O(2) quantum rotors on the trellis lattice

Each site of the infinite trellis lattice (the 3.3.3.4.4 tiling, of ladders joined by zigzag bonds) has a unit vector n with 2 components, whose squared angular momentum L² has levels l². A site has 2 leg bonds, 1 rung bond and 2 zigzag bonds.
H = ½ Σ L_i² − 0.1 Σ_leg n_i·n_j − 0.1 Σ_rung n_i·n_j − 0.1 Σ_zigzag n_i·n_j.
Bound the ground-state energy per site, e.

Bounds are rounded outwards (lower ones down, upper ones up). Gaps come from the printed bounds.

Write the coupling as −¼n·γn, where the matrix γ has 0.2 on leg bonds, 0.2 on rung bonds and 0.2 on zigzag bonds. Then −1 ≤ γ ≤ 1, and dropping L² gives e ≥ −1/4. Next give each bond the share |γ_ij| of its ends' kinetic energy. Its ground state is rotation invariant, and there it is |γ_ij| times the pendulum L² − ½ cos θ, with cos θ = n_i·n_j, which is tridiagonal on the zonal harmonics C_l, since cos θ C_l = ½(C_(l+1) + C_|l−1|). Its off-diagonal entries are negative, so putting any positive numbers in place of the C_l bounds it by the least ratio of a row's value to its C_l. Successive ratios C_l/C_(l−1) = 0.228, 0.0647, 1, 1, … give at least −0.1141. The shares add up to ½ per site, so e ≥ −0.058.

Completing a square gives L_i² ≥ div F_i − F_i² for any tangent field F_i. For a matrix B = b(γ), let F_i be the part of (Bn)_i tangent to the sphere, and s = n_i·(Bn)_i. Then L_i² ≥ B_ii − s + s² − (Bn)_i², and s² − s ≥ −1/4. What is left of H is a quadratic form in unit vectors, which its extreme eigenvalue bounds, so
e ≥ ½ tr b − 1/8 − ½ max(b² + ½γ),
with the trace taken per site and the maximum over −1 ≤ γ ≤ 1. Closed walks, with steps u = 0.2, v = 0.2 and w = 0.2, give tr γ² = 2u² + v² + 2w² = 0.2, tr γ³ = 6uw² = 0.048, tr γ⁴ = 6u⁴ + 12u²v² + 24u²w² + v⁴ + 8v²w² + 6w⁴ = 0.0912 and tr γ⁵ = 60u³w² + 40uv²w² + 40uw⁴ = 0.0448, while tr γ = 0.
b = 0.69 − 0.362γ has tr b = 0.69 and b² + ½γ = 0.4761 + 0.00044γ + 0.131044γ² ≤ 0.6076, so e ≥ −0.084.
b = 0.724 − 0.383γ − 0.167γ² has tr b = 0.6906 and b² + ½γ = 0.524176 − 0.054584γ − 0.095127γ² + 0.127922γ³ + 0.027889γ⁴ ≤ 0.5304, so e ≥ −0.045.
b = 0.721 − 0.354γ − 0.145γ² − 0.08γ³ has tr b = 0.68816 and b² + ½γ = 0.519841 − 0.010468γ − 0.083774γ² − 0.0127γ³ + 0.077665γ⁴ + 0.0232γ⁵ + 0.0064γ⁶ ≤ 0.5202, so e ≥ −0.042.
The spherical model's b = √(0.5 − ½γ) has tr b ≥ 0.6806 by Gauss quadrature, so e ≥ −0.035, which is the spin-wave energy less 1/8.

From above, independent rotors with |ψ|² = exp(κ cos θ) have ⟨cos θ⟩ = m(κ) = I₁(κ)/I₀(κ) and energy (1/8)κm − ¼m². No κ that was tried goes below 0. Let h = ½γn. The Jastrow state |ψ|² = exp(½β Σ n·h) has, by parts, the energy ((1/8)β − ½)⟨n·h⟩. Take β = 1.8. Given the neighbours, n·h has the mean |h|m(β|h|). As m(x)/x falls, |h| ≤ 1/2, and ⟨h²⟩ ≥ 0.05 by Griffiths' inequality, ⟨n·h⟩ ≥ 0.1m(0.9) ≥ 0.04098, and e ≤ −0.011. If |ψ|² is the distribution of the directions of correlated Gaussian vectors, the bound is only −0.008.

The table collects the lower bounds, by the degree of b. Gaps to −0.011 are relative to the best trial state's |e|, 0.011.
method | e ≥ | gap | seconds
single bonds | −0.058 | 427% | –
degree 1 | −0.084 | 664% | 0.003
degree 2 | −0.045 | 309% | 0.004
degree 3 | −0.042 | 282% | 0.004
degree 5 | −0.037 | 236% | 0.008
degree 8 | −0.036 | 227% | 0.03
square root | −0.035 | 218% | 0.09
So −0.035 ≤ e ≤ −0.011. Second-order perturbation theory gives −(0.01 + 1/2 × 0.01 + 0.01)/2 ≈ −0.013, which isn't excluded. Spin waves give −1/4 + 1/2 × 0.681 ≈ 0.09, above a trial state.

With N components, the coupling scaled as N(N − 1), and the better lower bound's gap relative to the size of the upper bound:
N | factor | e ≥ (bonds) | e ≥ (square root) | e ≤ | state | gap
3 | 3 | −0.169 | −0.071 | −0.033 | Jastrow | 115%
5 | 10 | −0.550 | −0.189 | −0.116 | Gaussian | 63%
9 | 36 | −1.945 | −0.597 | −0.461 | Gaussian | 30%
16 | 120 | −6.440 | −1.867 | −1.619 | Gaussian | 15%
32 | 496 | −26.43 | −7.43 | −6.91 | Gaussian | 7.5%